Bose–Hubbard model on the square lattice at filling 3/4

Each site of the infinite square lattice holds any number of bosons, n = b†b. A site has 4 neighbours.
H = −Σ_⟨ij⟩ K_ij + Σ u_i, with K_ij = b_i†b_j + h.c. and u = (3/2)n(n − 1).
Bound e, the lowest energy per site at mean density ⟨n⟩ = 3/4.

Bounds and percentage ranges are rounded outwards (lower ends down, upper ends up). Gaps and other percentages come from the printed numbers.

Anderson's bound writes H as a sum of overlapping cluster Hamiltonians h, each at least its lowest level. A chemical potential handles the density: replacing u by v = u + 2.64n shifts e by 1.98. Each h conserves N = Σ n, so small N can be diagonalized (levels at or near the minimum are rounded down, to certified floors). For the tail of large N, h is bounded by a sum of one-site floors, since ±K_ij ≤ n_i + n_j.
A bond has h = −K₁₂ + ¼(v₁ + v₂). On |1, 1⟩, |2, 0⟩ (symmetrized) it is [1.32, −2; −2, 2.07]. For N = 0…2 the lowest levels are 0, −0.3401, −0.3399. For whole n the floor is 0.375n² − 0.715n ≥ 0.41n − 0.75 on each end, so h ≥ 0.41N − 1.5, which is at least −0.27 from N = 3 on. So e ≥ −1.98 + 2 × (−0.3401) ≥ −2.661.

For the star of bonds around a site, let h be 0.57u + 1.15n at the centre, plus the mean of 0.43u + 1.33n − 2K over its 4 neighbours. For N = 0…6 the lowest levels are 0, −0.339, −0.535, −0.6262, −0.625, −0.537, −0.366, and none is below −0.113 from there to N = 9. For whole n the floor is 0.855n² − 1.705n ≥ 0.3n − 1.15 on the centre and 0.16125n² − 0.32875n ≥ 0.3n − 0.6125 on each of 4 tips, so h ≥ 0.3N − 3.6, which is at least −0.6 from N = 10 on. The stars add up to H with u replaced by u + 2.48n, so e ≥ −1.86 − 0.6262 ≥ −2.487.

Trial states bound e from above. The best Gutzwiller product of one-site states that was found has probabilities P(0), P(1), … ≈ 0.408, 0.450, 0.127, 0.014, 0.001, <0.001, … with |⟨b⟩| = 0.85. From its unrounded amplitudes, on-site energy 0.52267 and hopping −2.86966 give e ≤ −2.346. Products of clusters of 2 sites, holding 1/4 of the bonds, give −2.352. Those of 4 sites, holding 1/2 of the bonds, give −2.360.

In the table, a cluster's bonds first have equal weights within a class, each with its share of its ends. Then each u, n and bond gets its own weight. The chemical potential is optimized for every entry. Sectors up to the listed N are certified one by one, on symmetric states, which hold the lowest level by Perron–Frobenius. A double star is a bond and every bond that touches it. 'With all neighbours' adds every adjacent site, and all bonds among them. Gaps from the reweighted bounds to −2.360 are relative to T = 2.87, the size of the hopping energy in the cluster product.
clusters | sites | N ≤ | states in the largest sector | e ≥ (equal) | e ≥ (reweighted) | gap | seconds
bonds | 2 | 24 | 13 | −2.660 | −2.660 | 10% | 0.08
4-rings | 4 | 7 | 20 | −2.540 | −2.540 | 6.3% | 0.04
stars | 5 | 10 | 94 | −2.487 | −2.486 | 4.4% | 0.2
two 4-rings on one bond | 6 | 12 | 1596 | −2.474 | −2.469 | 3.8% | 0.6
double stars | 8 | 19 | 20449 | −2.457 | −2.447 | 3.0% | 5
bonds with all neighbours | 8 | 19 | 167739 | −2.454 | −2.446 | 3.0% | 59

Once averaged over the lattice's symmetries, a state has the same ⟨n⟩, ⟨u⟩ and ⟨K⟩ throughout each class, and reweighting exploits that. The optimum of the equally weighted bonds with all neighbours has these uncertified averages:
part | averages | its best share of the class's u or K
α: 2 sites of degree 4 | ⟨n⟩ = 0.75, ⟨u⟩ = 0.454 | 0.64
β: 2 sites of degree 1 | ⟨n⟩ = 0.75, ⟨u⟩ = 0.397 | 0.08
γ: 4 sites of degree 2 | ⟨n⟩ = 0.75, ⟨u⟩ = 0.433 | 0.28
1 bond α–α | ⟨K⟩ = 1.43 | 0.26
2 bonds α–β | ⟨K⟩ = 1.45 | 0.20
4 bonds α–γ | ⟨K⟩ = 1.44 | 0.48
2 bonds γ–γ | ⟨K⟩ = 1.47 | 0.06
After reweighting, ⟨u⟩ = 0.447 on sites and ⟨K⟩ = 1.45 on bonds. Leaving the weights of n, of u or of the bonds unoptimized gives −2.449, −2.452 or −2.453. With all weights free, also making equivalent sites agree on every P(n) up to n = 4 adds nothing visible. At the reweighted optimum (−2.446) the 8-site cluster has N = 6, and P(n) ≈ 0.389, 0.481, 0.121, 0.009, <0.001, … on a site of degree 4, against 0.404, 0.457, 0.126, 0.013, <0.001, … in the cluster product. Thus −2.446 ≤ e ≤ −2.360, and the Gutzwiller bound is too high by 0.48% to 3.5% of T.

With the hopping scaled by s, using reweighted two 4-rings on one bond:
s | e ≥ | Gutzwiller e ≤ | its largest |⟨b⟩|
1/4 | −0.417 | −0.344 | 0.72
1/2 | −1.053 | −0.953 | 0.81
3/4 | −1.751 | −1.637 | 0.84
5/4 | −3.199 | −3.069 | 0.85
3/2 | −3.933 | −3.799 | 0.86
2 | −5.413 | −5.271 | 0.86
As e is concave in s, the true hopping energy at s = 1 is at least (−5.413 + 2.36)/1 = −3.053 and at most (−2.36 + 1.053)/0.5 = −2.614.